Nucleation of superconductivity in a film in a stepped magnetic field

The linearized Ginzburg–Landau operator H = −∂²/∂x² + (−i∂/∂y − A(x))² + V(x) acts in the continuum strip, with ∂ψ/∂x = ½ψ at x = 0 and ∂ψ/∂x = 0 at x = 2.5. The field B = A′ is 0.5 for 0 < x < 0.5 and 2 for 0.5 < x < 2.5, and A(0) = 0. V is 0.5 for 0 < x < 0.5, and otherwise 0. Enclose E, the bottom of the spectrum.

Bounds are rounded outwards (lower ones down, upper ones up), and the least values of G and the parabolas' minima are rounded down. Gaps come from the printed numbers.

Here A = ½x and 2x − 0.75 in turn. For ψ = e^(iky)f(x), the potential for f is (A − k)² + V, with lowest level E(k).

From above, take f = −15 + 32x − 4x² on 0.5 < x < 2.5, and 0 elsewhere.
x | ∫f² | ∫f′² | ∫Af² | ∫A²f²
0.5 to 2.5 | 19456/15 | 2528/3 | 20352/5 | 477312/35
The best k is ⟨A⟩ ≈ 3.13816, with energy 0.6497 + 10.5141 − 9.8480, so E ≤ 1.316.

At k = 3.2, for any continuous F, expanding ∫(f′ + Ff)² ≥ 0 bounds E(k) by the least of G = F′ − F² + (A − 3.2)² + V.
x | F | G | least
0 to 0.25 | −0.5 − 5.48x | 5.01 − 8.68x − 29.7804x² | 0.978
0.25 to 0.5 | −1.3 − 2.28x | 6.77 − 9.128x − 4.9484x² | 0.968
0.5 to 0.75 | −2.64 + 0.4x | 9.0329 − 13.688x + 3.84x² | 0.926
0.75 to 1 | −3.27 + 1.24x | 6.1496 − 7.6904x + 2.4624x² | 0.921
1 to 1.25 | −3.59 + 1.56x | 4.2744 − 4.5992x + 1.5664x² | 0.972
1.25 to 1.5 | −3.64 + 1.6x | 3.9529 − 4.152x + 1.44x² | 0.960
1.5 to 1.75 | −3.58 + 1.56x | 4.3461 − 4.6304x + 1.5664x² | 0.924
1.75 to 2 | −3.37 + 1.44x | 5.6856 − 6.0944x + 1.9264x² | 0.920
2 to 2.25 | −2.81 + 1.16x | 8.8664 − 9.2808x + 2.6544x² | 0.922
2.25 to 2.5 | −1.73 + 0.68x | 13.2896 − 13.4472x + 3.5376x² | 0.942
The boundary terms have the right sign, as F(0) = −0.5 ≥ −0.5 and F(2.5) = −0.03 ≤ 0, so E(3.2) ≥ 0.920, against an uncertified estimate of 1.179.

A ranges from 0 to 4.25, and beyond those k the potential only rises. In between, E(k) − k² is a minimum of functions linear in k, so it's concave and lies above its chords. Fine step potentials bound E(k) at each node:
k | E(k) ≥ | parabola below E back to the last node (rounded) | its minimum
0 | 1.979 | – | –
1.1 | 1.556 | k² − 1.4845k + 1.9790 | 1.428 at 0.74
2 | 1.582 | k² − 3.0711k + 3.7242 | 1.366 at 1.54
2.7 | 1.279 | k² − 5.1329k + 7.8477 | 1.261 at 2.57
3 | 1.190 | k² − 5.9967k + 10.1800 | 1.189 at 3.00
3.15 | 1.177 | k² − 6.2367k + 10.9000 | 1.175 at 3.12
3.3 | 1.189 | k² − 6.3700k + 11.3200 | 1.175 at 3.19
4.25 | 1.999 | k² − 6.6974k + 12.4003 | 1.186 at 3.35
The weakest stretch, 3.15 to 3.3, gives E ≥ 1.175.

Finite elements at k = 3.157 give E ≤ 1.17761. Adding nodes where the bound is weakest, with each E(k) bounded to five places:
nodes | weakest k | lower | gap/max abs(B) | seconds
2 | 2.12 | −2.6 | 1.9 | 0.05
4 | 1.10 | 0.77 | 0.20 | 0.09
7 | 3.15 | 1.1676 | 0.0050 | 0.1
10 | 3.16 | 1.17736 | 1.3e-4 | 0.2
With 10 nodes, the parabolas stay above the unrounded upper bound outside [3.12, 3.18], so any minimizing k lies there.

At k = 3.157, ⟨x⟩ ≈ 1.95, ⟨(A − k)²⟩ ≈ 0.599 and E″ ≈ 1.1, and the regions hold 0.0015 and 0.9985 of the state (uncertified).